The form factor and mean inverse square radius of a donor at the centre of a harmonic dot, for l = 0

One particle moves in the 3D continuum with H = −½∇² + V, where V = −1/r + r²/2. Its lowest state with angular momentum l = 0 is ψ, with energy E₀. Enclose the form factor F = ⟨sin(qr)/(qr)⟩ at q = 3/2 and the mean inverse square radius ⟨1/r²⟩, using trial functions that are exp(−κr) times a polynomial of n terms. Bounds are rounded outwards. Widths are taken from the printed bounds; other table entries, intermediate steps and diagnostics use unrounded values.

The bound τ is rounded up, except where it multiplies another number. The table's energies E and the margin after “within” are rounded up too.

As r² is convex in 1/r, it lies above its tangent at r = 4/3, 16/3 − 128/(27r). So V ≥ 8/3 − 91/(27r), and the second l = 0 level is at least β = 8/3 − (91/27)²/8 = 7271/5832 ≈ 1.246.

Take the radial trial function φ = g = exp(−3r/2). Averages over the density g²r² are [rᵏ] = (k + 2)!/(2×3ᵏ). Hφ = hg, with h = 1/(2r) − 9/8 + r²/2. So E = [h] = 3/4 − 9/8 + 2/3 = 7/24 ≈ 0.29167, and [h²] = 9/8 − 27/16 + 81/64 + 1/2 − 3/2 + 10/9 = 469/576 ≈ 0.814236, which before rounding leaves the variance σ² ≈ 0.72917. By Temple and Eckart, φ's angle to ψ has tan θ ≤ τ = σ/(β − E) = 0.85391/0.95508 ≈ 0.8941.

Expanding ⟨ψ|A|φ⟩ about either state shows that their means differ by at most τ(Δ + Δ_ψ), where Δ and Δ_ψ are the standard deviations of A in φ and ψ. For A = sin(3r/2)/(3r/2), φ has ⟨A⟩ = 16/25 = 0.64 and ⟨A²⟩ = 1/2, so Δ = 0.3007. The gap limits ψ's spread: Aψ's excited part has the energy ½⟨A′²⟩, so Δ_ψ² ≤ ⟨A′²⟩/(2(β − E)) ≤ 0.5427², as |A′| ≤ 3/4. So ⟨A⟩ ≤ 0.6400 + 0.8941×(0.3007 + 0.5427) ≈ 1.40, and likewise ⟨A⟩ ≥ −0.114. Trivially, also ⟨A⟩ ≤ 1.

For A = 1/r², whose variance diverges, Hardy's inequality for l = 0 gives A ≤ 8T. For l = 0, the kinetic energy T obeys T/2 − 1/r ≥ −1, so T ≤ 2(H + 1). The error δ = φ − ψ cos θ has ‖δ‖² ≤ τ²/(1 + τ²) = 0.4443 and, by Temple, ⟨δ|H − E₀|δ⟩ = E − E₀ ≤ σ²/(β − E) = 0.76347. So ⟨δ|T|δ⟩ ≤ 2(0.763 + 0.444×1.292) ≈ 2.68. In φ, ⟨A⟩ = 9/2 = 4.5, and since √⟨A⟩ is a norm, cos θ √⟨A⟩ in ψ is within 4.63 of 2.121. That gives [0.0, 82.0].

Each row takes the round κ with the least τ, in a range set by a numerical estimate of ⟨r⟩, with round coefficients up to n = 2 and Ritz vectors beyond, all evaluated in exact rationals. The times leave out the search:
n | κ | ms | E | σ | τ | F in φ | in ψ | ⟨1/r²⟩ in φ | in ψ
1 | 3/2 | 0.6 | 0.291667 | 0.854 | 0.895 | 0.6400 | [−0.12, 1.00] | 4.500 | [0.0, 82.0]
2 | 2 | 0.4 | 0.235577 | 0.441 | 0.437 | 0.6501 | [0.29, 1.00] | 4.000 | [0.0, 24.1]
3 | 3 | 2 | 0.182768 | 0.254 | 0.239 | 0.7032 | [0.524, 0.883] | 4.333 | [0.4, 12.9]
4 | 7/2 | 2 | 0.180713 | 0.0827 | 0.0776 | 0.7042 | [0.646, 0.763] | 4.311 | [2.59, 6.50]
6 | 10/3 | 3 | 0.179709 | 0.0254 | 0.0239 | 0.7051 | [0.687, 0.723] | 4.306 | [3.73, 4.93]
8 | 13/3 | 4 | 0.179670 | 0.00503 | 0.00472 | 0.7051 | [0.7016, 0.7087] | 4.307 | [4.19, 4.43]
12 | 5 | 8 | 0.179669 | 0.000182 | 0.000171 | 0.70514 | [0.70501, 0.70528] | 4.3066 | [4.3023, 4.3109]

The last intervals are 0.038% and 0.20% of their middles wide. Finite differences (uncertified) give F = 0.7051 and ⟨1/r²⟩ = 4.307, and the rest of the spectrum from 2.5, so β keeps 46% of the gap. The worked φ's true tan θ is 0.18, against 0.90. For F, the true Δ_ψ is 0.229, against the last row's bound of 0.514.